How small can Po³⁰⁺ be?

Po³⁰⁺ (xenon-like polonium) has 54 electrons and a fixed nucleus, with H = Σᵢ(−½∇ᵢ² − 84/rᵢ) + W (continuum, nonrelativistic, atomic units), where W sums 1/rᵢⱼ over 1431 pairs. What do bounds on energies prove about ⟨Σrᵢ⟩, ⟨Σrᵢ²⟩ and ⟨Σ1/rᵢ²⟩ in an exact ground state, of energy E?

Bounds are rounded outwards (lower ones down, upper ones up), as are the two percentages that pin ⟨Σ1/rᵢ²⟩. The gap and percentages come from the printed numbers.

The Hartree–Fock determinant [Kr] 4d¹⁰ 4f⁸ ⁷F gives E ≤ −20241. So for an observable A and any number t, a lower bound L on H + tA gives, in the ground state, t⟨A⟩ ≥ L − E ≥ L + 20241. Smearing the 54 electrons to Gaussians of width s lowers their repulsion, and their difference from a screening charge (charges q shaped like exp(−r²/a²)) has a positive Coulomb energy. Dropping that square gives Onsager's inequality W ≥ Σᵢu(rᵢ) − D, with u(r) = maxₛ[Σq erf(r/√(a² + s²))/r − 1/(√(2π)s)] and D = ΣΣqq′/√(π(a² + a′²)). That leaves independent electrons, whose lowest levels we add up. At t = 0, (q, a) = (1.7, 0.017), (5.4, 0.049), (16, 0.12), (31, 0.33) gives D ≤ 5863.21 (the unrounded sum of self-energies near 67.8, 237, 851, 1162 and cross terms near 200, 253, 180, 752, 566, 1594). At a few radii, with one term for each Gaussian and the smeared electron's self-energy last, adding the terms as rounded:

r | best s | u(r) | screened charge 84 − ru
0.01 | 0.012 | 86 + 119 + 149 + 106 − 33 = 427 | 79.7
0.02 | 0.015 | 67 + 113 + 148 + 106 − 27 = 407 | 75.9
0.05 | 0.024 | 33.4 + 86.9 + 139.7 + 104.9 − 16.6 = 348.3 | 66.6
0.1 | 0.037 | 17.0 + 52.9 + 118.4 + 102.2 − 10.8 = 279.7 | 56.0
0.2 | 0.064 | 8.5 + 27.0 + 77.0 + 93.0 − 6.2 = 199.3 | 44.1
0.5 | 0.15 | 3.40 + 10.80 + 31.99 + 58.83 − 2.66 = 102.36 | 32.8
1 | 0.39 | 1.70 + 5.40 + 15.99 + 30.83 − 1.02 = 52.90 | 31.1

Lower bounds on the filled levels of −½∇² − 84/r + u are 1s² −3117.37, 2s² −564.24, 2p⁶ −547.06, 3s² −165.87, 3p⁶ −157.33, 3d¹⁰ −140.91, 4s² −64.24, 4p⁶ −60.34, 4d¹⁰ −53.02, 4f⁸ −43.25, so E ≥ −14697.12 − 5863.21 ≥ −20561. That gap, 320 or 1.6% of the upper bound's size, gets divided by t, so t can't be small, while a large t distorts the atom.

The virial theorem puts the kinetic energy at T ≤ 20561. Hardy's inequality gives ⟨Σ1/rᵢ²⟩ ≤ 8T ≤ 164488. Filling oscillator shells, 2 × 1.5 + 6 × 2.5 + 12 × 3.5 + 20 × 4.5 + 14 × 5.5 = 227, gives ⟨Σrᵢ²⟩ ≥ 227²/2T ≥ 1.25. Filling hydrogenic ones gives ⟨Σ1/rᵢ⟩ ≤ 2√((2/2 + 8/8 + 18/18 + 26/32)T) ≤ 560, so ⟨Σrᵢ⟩ ≥ 54²/560 ≥ 5.2. Adding tA to the one-electron potential, and refitting the screening, gives, around the best t:

A | t | L | ⟨A⟩
Σ1/rᵢ² | −0.015 | −21159 | ≤ 61200
Σ1/rᵢ² | −0.03 | −21849 | ≤ 53600
Σ1/rᵢ² | −0.07 | −24458 | ≤ 60243
Σ1/rᵢ² | 0.02 | −19872 | ≥ 18450
Σ1/rᵢ² | 0.05 | −19008 | ≥ 24660
Σ1/rᵢ² | 0.1 | −17869 | ≥ 23720
Σrᵢ | 150 | −18723 | ≥ 10.1
Σrᵢ | 300 | −17074 | ≥ 10.5
Σrᵢ | 700 | −13187 | ≥ 10.0
Σrᵢ² | 200 | −19771 | ≥ 2.35
Σrᵢ² | 500 | −18845 | ≥ 2.79
Σrᵢ² | 1000 | −17611 | ≥ 2.63

With the term 500r², (q, a) = (1.7, 0.017), (4.5, 0.046), (12.7, 0.1), (35.3, 0.24) gives D ≤ 6920.83 and, per electron, the lower bounds 1s² −3079.50, 2s² −528.80, 2p⁶ −511.27, 3s² −125.31, 3p⁶ −117.57, 3d¹⁰ −103.18, 4s² 8.58, 4p⁶ 11.04, 4d¹⁰ 14.41, 4f⁸ 15.10, so H + tA ≥ −11923.76 − 6920.83 ≥ −18845. Hence ⟨Σrᵢ²⟩ ≥ (−18845 + 20241)/500 ≥ 2.79.

With the term 300r, (q, a) = (1.6, 0.017), (5.4, 0.046), (13.6, 0.11), (33.3, 0.24) gives D ≤ 6957.28 and, per electron, the lower bounds 1s² −3071.12, 2s² −507.80, 2p⁶ −492.58, 3s² −89.12, 3p⁶ −82.50, 3d¹⁰ −70.70, 4s² 47.61, 4p⁶ 50.01, 4d¹⁰ 53.54, 4f⁸ 55.83, so H + tA ≥ −10116.24 − 6957.28 ≥ −17074. Hence ⟨Σrᵢ⟩ ≥ (−17074 + 20241)/300 ≥ 10.5.

The term −0.03/r² lowers the effective l of s states to √(¼ − 0.06) − ½ = −0.064. Then (q, a) = (1.7, 0.016), (5.6, 0.047), (15.5, 0.12), (31, 0.32) gives D ≤ 5934.68 and, per electron, the lower bounds 1s² −3604.30, 2s² −614.73, 2p⁶ −559.83, 3s² −177.03, 3p⁶ −159.91, 3d¹⁰ −141.95, 4s² −67.57, 4p⁶ −61.22, 4d¹⁰ −53.44, 4f⁸ −43.41, so H + tA ≥ −15914.20 − 5934.68 ≥ −21849. Hence ⟨Σ1/rᵢ²⟩ ≤ (−21849 + 20241)/(−0.03) ≤ 53600.

For comparison, per electron in the determinant's (not canonical) orbitals:

subshell | ⟨1/r²⟩ | ⟨r⟩ | ⟨r²⟩
1s | 13958 | 0.0180 | 0.000433
2s | 1571 | 0.0756 | 0.00670
2p | 525 | 0.0638 | 0.00493
3s | 364 | 0.189 | 0.0407
3p | 122 | 0.180 | 0.0373
3d | 71.0 | 0.156 | 0.0285
4s | 102 | 0.397 | 0.177
4p | 34.1 | 0.397 | 0.177
4d | 19.2 | 0.392 | 0.175
4f | 11.8 | 0.371 | 0.158
sum over all 54 | 37073 | 13.7 | 5.06

So ⟨Σ1/rᵢ²⟩, of which 1s supplies 75%, is pinned between 66% and 145% of the determinant's value. The bound on ⟨Σrᵢ⟩ reaches 77% (from T alone, 38%), and that on ⟨Σrᵢ²⟩, of which 4d supplies 35%, reaches 55% (from T alone, 25%). Neither gets an upper bound, since for t < 0 the energy is unbounded below.